Casimir bounds for Cu₄Mn₂ as a face-sharing double cubane

Sites 1, 2 are Mn²⁺ (s = 5/2); sites 3, 4, 5, 6 are Cu²⁺ (s = 1/2). H = Σ J Sᵢ·Sⱼ over 11 bonds (model values, cm⁻¹):
J = 10 on 1–3, 1–4, 1–5, 1–6, 2–3, 2–4, 2–5, 2–6
J = −10 on 3–4, 5–6
J = 1 on 1–2
Bound E₀, the lowest of its 576 energies, by splitting H into solvable pieces.

Bounds are rounded outwards (lower ones down, upper ones up). Gaps come from the printed bounds.

If H is a sum of pieces, E₀ is at least the sum of their lowest eigenvalues. S(A) sums the spins on the sites A, so S(A)² = Σ s(s+1) + 2Σ Sᵢ·Sⱼ. Two such spins of sizes a and b, coupled to c (written a ⊗ b → c), have S(A)·S(B) = [c(c+1) − a(a+1) − b(b+1)]/2. Images are under the 16 symmetries generated by (5 6), (3 4), (3 5)(4 6) and (1 2).

Minimizing each bond, E₀ ≥ −(5/2)×(5/2 + 1) − 8×10×(1/2)×(5/2 + 1) − 2×10×(1/2)×(1/2) = −153.75. That would need S₁·S(2…6) = −8.75 − 4×1.75 = −15.75, below its minimum −13.75.

A star is a site with some of its neighbours. A linear program shares the couplings among stars:
  0.5 S₁·S(2…6) ≥ −0.5×(5/2)×(9/2 + 1) = −6.875; likewise S₂·S(1,3,4,5,6)
  9.5 S₃·S(1,2) ≥ −9.5×(1/2)×(5 + 1) = −28.5; likewise S₄·S(1,2), S₅·S(1,2) and S₆·S(1,2)
  −10 S₃·S₄ ≥ −10×(1/2)×(1/2) = −2.5; likewise S₅·S₆
Pairs in several pieces get their full J: 2×0.5 = 1 on 1–2; 9.5 + 0.5 = 10 on 1–3 (and pairs equivalent by symmetry). So E₀ ≥ −2×6.875 − 4×28.5 − 2×2.5 = −132.75. No weights do better: ⟨Sᵢ·Sⱼ⟩ = −7.75 on 1–2; −1.5 on 1–3, 1–4, 1–5, 1–6, 2–3, 2–4, 2–5, 2–6; 0.25 on 3–4, 5–6 obeys all such inequalities at this energy. But it makes S(1,2,3,4)² = 19 + 2×(−7.75 − 4×1.5 + 0.25) = −8, below its minimum 0.

Adding triangles and tetrahedra:
  0.25 S(1,2,3,4)² ≥ 0; likewise S(1,2,5,6)²
  9.5 S₃·S(1,2) ≥ −9.5×(1/2)×(5 + 1) = −28.5; likewise S₄·S(1,2), S₅·S(1,2) and S₆·S(1,2)
  −10.5 S₃·S₄ ≥ −10.5×(1/2)×(1/2) = −2.625; likewise S₅·S₆
Pairs in several pieces get their full J: 2×0.5 = 1 on 1–2; 9.5 + 0.5 = 10 on 1–3; 0.5 − 10.5 = −10 on 3–4 (and pairs equivalent by symmetry). Subtract the squares' s(s+1) terms, 1×8.75 + 1×0.75 = 9.5. So E₀ ≥ −4×28.5 − 2×2.625 − 9.5 = −128.75. Bicliques such as S(1,2)·S(3,4,5,6) gain nothing.

S(A)², S(B)² and S(A)·S(B) commute, so mixed pieces are solvable too, bonded or not:
  10 S₃·S(1,2) + 0.125 S(1,2)² is least at 1/2 ⊗ 5 → 9/2: 10×(−3) + 0.125×30 = −26.25 [4 images]
  −10 S₃·S₄ ≥ −10×(1/2)×(1/2) = −2.5; likewise S₅·S₆
Pairs in several pieces get their full J: 4×0.25 = 1 on 1–2 (and pairs equivalent by symmetry). Subtract the squares' s(s+1) terms, 1×8.75 = 8.75. So E₀ ≥ −4×26.25 − 2×2.5 − 8.75 = −118.75.

Any state's mean energy bounds E₀ from above. A collinear state with 3, 4, 5, 6 down frustrates 1–2 and gives −8×12.5 − 2×2.5 + 6.25 = −98.75. In a coupled state Sᵢ acts as gᵢS(A) (projection theorem), with g = 1 at first. Joining A to B adds the energy K times the product S(A)·S(B), where K = Σ J gᵢgⱼ over the bonds between them:
  Align S(1,2) to 5: g = 1/2, inner bonds 1×6.25 = 6.25.
  Align S(3,4,5,6) to 2: g = 1/4, inner bonds −2×10×0.25 = −5.
  S(1,2) with S(3,4,5,6), 5 ⊗ 2 → 3: product (12 − 30 − 6)/2 = −12, K = 8×10×(1/4)×(1/2) = 10, energy −120.
So E₀ ≤ 6.25 − 5 − 120 = −118.75, with S = 3.

method | certified E₀ | relative gap to −118.75
11 bonds | ≥ −153.75 | 29%
+ 68 stars | ≥ −132.75 | 12%
+ 10 triangles and tetrahedra | ≥ −128.75 | 8.4%
+ 15 bicliques | ≥ −128.75 | 8.4%
6 pieces as above | ≥ −118.75 | 0
SDP, ⟨O†O⟩ ≥ 0 for O linear in the spins (4 moments, <0.1 s) | ≥ −211.19 | 78%
SDP, O quadratic (16 moments, <0.1 s) | ≥ −118.7501 | <0.001%
collinear | ≤ −98.75 | 17%
coupled | ≤ −118.75 | 0

The bounds meet: E₀ = −118.75 cm⁻¹ exactly, and the coupled state minimizes every piece of the last split at once.